Energy bounds for the spin-½ Heisenberg chain with bonds from the substitution A → AB, B → AAA

An infinite chain has spins Sₙ of length ½ (ħ = 1). A bond of type A adds −2 Sₙ·Sₙ₊₁ to H, and one of type B adds Sₙ·Sₙ₊₁. The letters are those of the infinite word that A → AB, B → AAA generates. Bound the ground-state energy per site, e.

Bounds are rounded outwards (lower ones down, upper ones up). Gaps come from the printed bounds.

The word begins ABAAAABABABABAAAABAAAABA. The letter counts transform by [[1, 3], [1, 0]], with leading eigenvalue (1 + √13)/2, so A and B have frequencies (5 − √13)/2 and (−3 + √13)/2. Counting longer words in the substituted ones gives theirs likewise. Share each term equally among the windows of three spins that hold it. H is the sum of the windows' operators, so e is at least the mean of their lowest levels.

bonds | frequency | operator | lowest level
AA | 4 − √13 | −S₁·S₂ − S₂·S₃ | −0.5
AB | (−3 + √13)/2 | −S₁·S₂ + 0.5 S₂·S₃ | (1 − 2√7)/8 ≈ −0.5364
BA | (−3 + √13)/2 | 0.5 S₁·S₂ − S₂·S₃ | (1 − 2√7)/8 ≈ −0.5364

So e ≥ −0.5221.

On four spins equal shares give −0.5214. Shares may depend on the word, if they still add up along the chain. These optimized and rounded ones do better:

bonds | frequency | operator | lowest level
AAA | (8 − 2√13)/3 | −0.5 S₁·S₂ − S₂·S₃ − 0.5 S₃·S₄ | −0.5
AAB | (4 − √13)/3 | −0.5 S₁·S₂ − 1.5 S₂·S₃ + 0.5 S₃·S₄ | −0.7632
ABA | (−3 + √13)/2 | 0 | 0
BAA | (4 − √13)/3 | 0.5 S₁·S₂ − 1.5 S₂·S₃ − 0.5 S₃·S₄ | −0.7632
BAB | (−17 + 5√13)/6 | 0.5 S₁·S₂ − 2 S₂·S₃ + 0.5 S₃·S₄ | (1 − 2√7)/4 ≈ −1.0729

So e ≥ −0.5160.

On five spins equal shares give −0.5085. These optimized and rounded ones do better:

bonds | frequency | operator | lowest level
AAAA | (4 − √13)/3 | −S₂·S₃ − S₃·S₄ | −0.5
AAAB | (4 − √13)/3 | 0 | 0
AABA | (4 − √13)/3 | −S₁·S₂ − 1.6 S₂·S₃ + 0.5 S₃·S₄ − 0.4 S₄·S₅ | −0.9969
ABAA | (4 − √13)/3 | −0.4 S₁·S₂ + 0.5 S₂·S₃ − 1.6 S₃·S₄ − S₄·S₅ | −0.9969
ABAB | (−17 + 5√13)/6 | −0.4 S₁·S₂ + 0.4 S₂·S₃ − 0.6 S₃·S₄ + 0.1 S₄·S₅ | −0.5090
BAAA | (4 − √13)/3 | 0 | 0
BABA | (−17 + 5√13)/6 | 0.1 S₁·S₂ − 0.6 S₂·S₃ + 0.4 S₃·S₄ − 0.4 S₄·S₅ | −0.5090

So e ≥ −0.5023.

From above, cut the chain into blocks in symmetrized ground states, so that cut bonds average to zero. For example, open blocks have ground energies −0.500 for A, −0.750 for B, −1.500 for AAA, −1.545 for AAB, −1.541 for ABA and −1.732 for BAB. Optimized cuts give e ≤ −0.305 for blocks of up to 2 spins, −0.397 for 4, −0.427 for 6, −0.442 for 8, −0.452 for 10, −0.459 for 12 and −0.463 for 14. With up to six, the main blocks are BABAB (32% of the spins), AAAB (13%) and ABAAA (9%). After 8 substitutions A and B become blocks of 725 and 942 spins that tile the chain with the frequencies of A and B. On them, matrix-product states of bond dimension 16 have energies of at most −352.76 and −458.32, so the mean energy over the mean length gives e ≤ −0.4865.

In the optimized lower bounds below, each window may pass to the next any operator on their common spins, which can beat the shares printed above. A gap is the distance to −0.4865, as a fraction of |e| ≈ 0.4865.

spins | words | equal shares | gap | optimized | gap | time
3 | 3 | −0.5221 | 7.3% | −0.5221 | 7.3% | 0.04 s
4 | 5 | −0.5214 | 7.2% | −0.516 | 6.1% | 0.1 s
5 | 7 | −0.5085 | 4.5% | −0.502 | 3.2% | 0.3 s
6 | 9 | −0.505 | 3.8% | −0.4955 | 1.8% | 0.9 s
7 | 11 | −0.502 | 3.2% | −0.4927 | 1.3% | 1 s
8 | 13 | −0.501 | 3.0% | −0.4911 | 0.95% | 6 s

Hence −0.4911 ≤ e ≤ −0.4865. The lower bound comes from the optimized windows of eight spins in this table, by a separate certificate that is not printed.